Where Temple's bound loses for ¹Σ⁺, ³Σ⁺ and ³Π in two electrons on charges 5/2 and 5/4 at R = 1.25 bohr

Two electrons move in the continuum around fixed point charges: X(1) and X(2) are a distance R apart, where R = 1.25. In atomic units Ĥ = h₁ + h₂ + 1/r₁₂, with h = −∇²/2 − (5/2)/r_X(1) − (5/4)/r_X(2). Energies omit the Coulomb energy among the centres, (25/8)/1.25 = 2.5. The point group is C∞v, of whose rotations about the z axis only multiples of 45° are used to sort the states. In each of the sectors ¹Σ⁺ (totally symmetric), ³Σ⁺ and ³Π (transforming like x), the levels are E₀ ≤ E₁ ≤ …, with each multiplet counted once. How is a trial function's residual spread over kinetic energy, and what does weighting it gain?

Bounds are rounded outwards (lower ones and ρ down, upper ones up), and gaps and percentages come from the printed numbers. Gaps, w and w·m are rounded up, and shares of ‖r‖² down.

Certified lower bounds on the levels of h include −4.167 (1σ), −2.168 (2σ), −1.489 (1π), −1.297 (3σ), −0.862 (4σ), −0.798 (2π) and −0.701 (3π). Their sums bound the levels of Ĥ, as the repulsion is positive. Bazley's projection, 1/r₁₂ ≥ (Q r₁₂ Q)⁻¹ with Q spanned by the pairs of 45 orbitals, restores part of it:

sector | some low configurations without repulsion | Bazley's E₀ ≥ | Bazley's E₁ ≥
¹Σ⁺ | (1σ)² −8.334, 1σ 2σ −6.335, 1σ 3σ −5.464 | −7.016 | −5.471
³Σ⁺ | 1σ 2σ −6.335, 1σ 3σ −5.464, 1σ 4σ −5.029 | −5.660 | −4.966
³Π | 1σ 1π −5.656, 1σ 2π −4.965, 1σ 3π −4.868 | −5.056 | −4.604

For a normalized ψ of K symmetrized correlated Gaussians, λ = ⟨Ĥ⟩ is an upper bound and r = (Ĥ − λ)ψ is the residual. If λ < ρ ≤ E₁, then (Ĥ − E₀)(Ĥ − ρ) ≥ 0, which gives Temple's E₀ ≥ λ − ‖r‖²/(ρ − λ). Even with half its kinetic energy, h is certified to stay above −7.5. So with T the electrons' kinetic energy and any s > 0, Ĥ + c ≥ (T + s)/2 for c = 15 + s/2. Dividing the product by Ĥ + c discounts the residual's short wavelengths, and gives the weighted bound E₀ ≥ λ − μ(ρ + c)/(ρ − λ) for a certified μ ≥ 2⟨r|(T + s)⁻¹|r⟩. Both norms are rounded up far enough to cover the rounding of λ.

Both norms come from m(t) = ⟨r|exp(−tT)|r⟩, in which kinetic energies above about 1/t are damped: ‖r‖² = m(0), and μ must be at least 2∫exp(−st)m(t)dt over t > 0. That integrand is convex, so trapezoids overestimate it, and any μ ≥ Σ w·m will do. The weight w is exp(−st) times the lengths of the intervals beside t, with 2/s for the unbounded one. Each sector's first table has m for several bases, and that sum for the largest, all rounded up. Its second compares some smaller bases' gaps with their error, estimated by the height δ of their λ above the best one.

¹Σ⁺ has ρ = −5.471, s = 5 and c = 17.5:

t | m, K = 16 | m, K = 64 | m, K = 256 | w | w·m
0 | 3.83 | 0.655 | 0.142 | 2.00×10⁻⁷ | 2.84×10⁻⁸
2×10⁻⁷ | not computed | not computed | 0.0261 | 1.00×10⁻⁶ | 2.61×10⁻⁸
1×10⁻⁶ | not computed | not computed | 0.00431 | 4.80×10⁻⁶ | 2.07×10⁻⁸
5×10⁻⁶ | not computed | 0.133 | 0.000759 | 1.90×10⁻⁵ | 1.45×10⁻⁸
2×10⁻⁵ | not computed | 0.0576 | 0.000279 | 9.50×10⁻⁵ | 2.66×10⁻⁸
0.0001 | 1.20 | 0.0199 | 0.000105 | 0.000480 | 5.04×10⁻⁸
0.0005 | 0.470 | 0.00495 | 3.87×10⁻⁵ | 0.00190 | 7.36×10⁻⁸
0.002 | 0.197 | 0.00168 | 1.44×10⁻⁵ | 0.00941 | 1.36×10⁻⁷
0.01 | 0.0444 | 0.000418 | 3.78×10⁻⁶ | 0.0457 | 1.73×10⁻⁷
0.05 | 0.00762 | 6.80×10⁻⁵ | 5.46×10⁻⁷ | 0.148 | 8.09×10⁻⁸
0.2 | 0.00125 | 9.62×10⁻⁶ | 6.63×10⁻⁸ | 0.203 | 1.35×10⁻⁸

The sum is at most 6.44×10⁻⁷. With μ = 6.44×10⁻⁷ and λ = −6.95193272 the gap is 6.44×10⁻⁷·12.029/1.48093272 ≤ 0.00000524, against Temple's 0.142/1.48093272 ≤ 0.0959. So E₀ ∈ [−6.95193796, −6.95193272].

K | λ | δ | ‖r‖² | μ | Temple gap/δ | weighted gap/δ
4 | −6.884 | 0.0679 | 12.0 | 0.119 | 125 | 15
8 | −6.931 | 0.0209 | 8.40 | 0.0421 | 275 | 17
16 | −6.9487 | 0.00323 | 3.83 | 0.00712 | 802 | 18
32 | −6.95152 | 0.000413 | 1.77 | 0.000923 | 2895 | 18
64 | −6.951902 | 3.07×10⁻⁵ | 0.655 | 7.73×10⁻⁵ | 14407 | 20

³Σ⁺ has ρ = −4.966, s = 5 and c = 17.5:

t | m, K = 16 | m, K = 64 | m, K = 256 | w | w·m
0 | 4.04 | 0.768 | 0.127 | 1.00×10⁻⁶ | 1.27×10⁻⁷
1×10⁻⁶ | not computed | not computed | 0.00832 | 5.00×10⁻⁶ | 4.16×10⁻⁸
5×10⁻⁶ | not computed | not computed | 0.00206 | 1.90×10⁻⁵ | 3.92×10⁻⁸
2×10⁻⁵ | not computed | 0.113 | 0.000873 | 9.50×10⁻⁵ | 8.30×10⁻⁸
0.0001 | 1.79 | 0.0329 | 0.000361 | 0.000480 | 1.74×10⁻⁷
0.0005 | 0.744 | 0.00913 | 0.000144 | 0.00190 | 2.74×10⁻⁷
0.002 | 0.292 | 0.00305 | 6.06×10⁻⁵ | 0.00941 | 5.71×10⁻⁷
0.01 | 0.0764 | 0.000824 | 1.89×10⁻⁵ | 0.0457 | 8.64×10⁻⁷
0.05 | 0.0163 | 0.000166 | 3.71×10⁻⁶ | 0.148 | 5.50×10⁻⁷
0.2 | 0.00245 | 2.17×10⁻⁵ | 4.76×10⁻⁷ | 0.203 | 9.67×10⁻⁸

The sum is at most 2.83×10⁻⁶. With μ = 2.83×10⁻⁶ and λ = −5.6530710 the gap is 2.83×10⁻⁶·12.534/0.6870710 ≤ 0.0000517, against Temple's 0.127/0.6870710 ≤ 0.185. So E₀ ∈ [−5.6531227, −5.6530710].

K | λ | δ | ‖r‖² | μ | Temple gap/δ | weighted gap/δ
1 | −5.008 | 0.645 | 14.1 | 0.802 | 520 | 371
2 | −5.393 | 0.260 | 13.5 | 0.328 | 122 | 37
4 | −5.543 | 0.110 | 9.90 | 0.127 | 156 | 25
8 | −5.618 | 0.0351 | 7.42 | 0.0608 | 324 | 33

³Π has ρ = −4.604, s = 5 and c = 17.5 (its Gaussians also reach ³Φ, which Bazley's bound puts above −4.517):

t | m, K = 16 | m, K = 64 | m, K = 256 | w | w·m
0 | 2.86 | 0.561 | 0.160 | 5.00×10⁻⁶ | 8.00×10⁻⁷
5×10⁻⁶ | not computed | not computed | 0.00491 | 2.00×10⁻⁵ | 9.82×10⁻⁸
2×10⁻⁵ | not computed | 0.0510 | 0.00211 | 9.50×10⁻⁵ | 2.01×10⁻⁷
0.0001 | 1.01 | 0.0163 | 0.000766 | 0.000480 | 3.68×10⁻⁷
0.0005 | 0.282 | 0.00527 | 0.000278 | 0.00190 | 5.29×10⁻⁷
0.002 | 0.0950 | 0.00210 | 0.000108 | 0.00941 | 1.02×10⁻⁶
0.01 | 0.0309 | 0.000643 | 3.17×10⁻⁵ | 0.0457 | 1.45×10⁻⁶
0.05 | 0.00726 | 0.000148 | 6.61×10⁻⁶ | 0.148 | 9.79×10⁻⁷
0.2 | 0.00142 | 2.44×10⁻⁵ | 9.75×10⁻⁷ | 0.203 | 1.98×10⁻⁷

The sum is at most 5.65×10⁻⁶. With μ = 5.65×10⁻⁶ and λ = −5.048828 the gap is 5.65×10⁻⁶·12.896/0.444828 ≤ 0.000164, against Temple's 0.160/0.444828 ≤ 0.360. So E₀ ∈ [−5.048992, −5.048828].

K | λ | δ | ‖r‖² | μ | Temple gap/δ | weighted gap/δ
2 | −4.901 | 0.148 | 10.7 | 0.212 | 243 | 62
4 | −4.997 | 0.0518 | 7.59 | 0.0734 | 373 | 46
8 | −5.035 | 0.0138 | 4.91 | 0.0226 | 826 | 49
16 | −5.0462 | 0.00263 | 2.86 | 0.00499 | 2459 | 55

At most 2.72 m(t) of ‖r‖² can lie at kinetic energies T < 1/t, so the rest lies higher. That share is shown for the largest basis, using a lower bound on its ‖r‖². The table also gives the factors by which the error and the two norms fall as K grows, and the enclosure's width relative to the ionization energy (the ion's ground energy, from a separate trial function, less this level's upper bound: −4.166 + 6.951 = 2.785 for ¹Σ⁺, −4.166 + 5.653 = 1.487 for ³Σ⁺, −4.166 + 5.048 = 0.882 for ³Π).

sector | share of ‖r‖² | K | δ falls by | μ by | ‖r‖² by | width | seconds for the largest basis
¹Σ⁺ | 1 − 2.72·0.00431/0.141 ≥ 91% at T > 1000000 | 16 → 64 | 105 | 92 | 5.8 | 0.00019% | 22
³Σ⁺ | 1 − 2.72·0.00832/0.126 ≥ 82% at T > 1000000 | 2 → 8 | 7.4 | 5.4 | 1.8 | 0.0035% | 20
³Π | 1 − 2.72·0.00491/0.158 ≥ 91% at T > 200000 | 4 → 16 | 20 | 15 | 2.7 | 0.019% | 31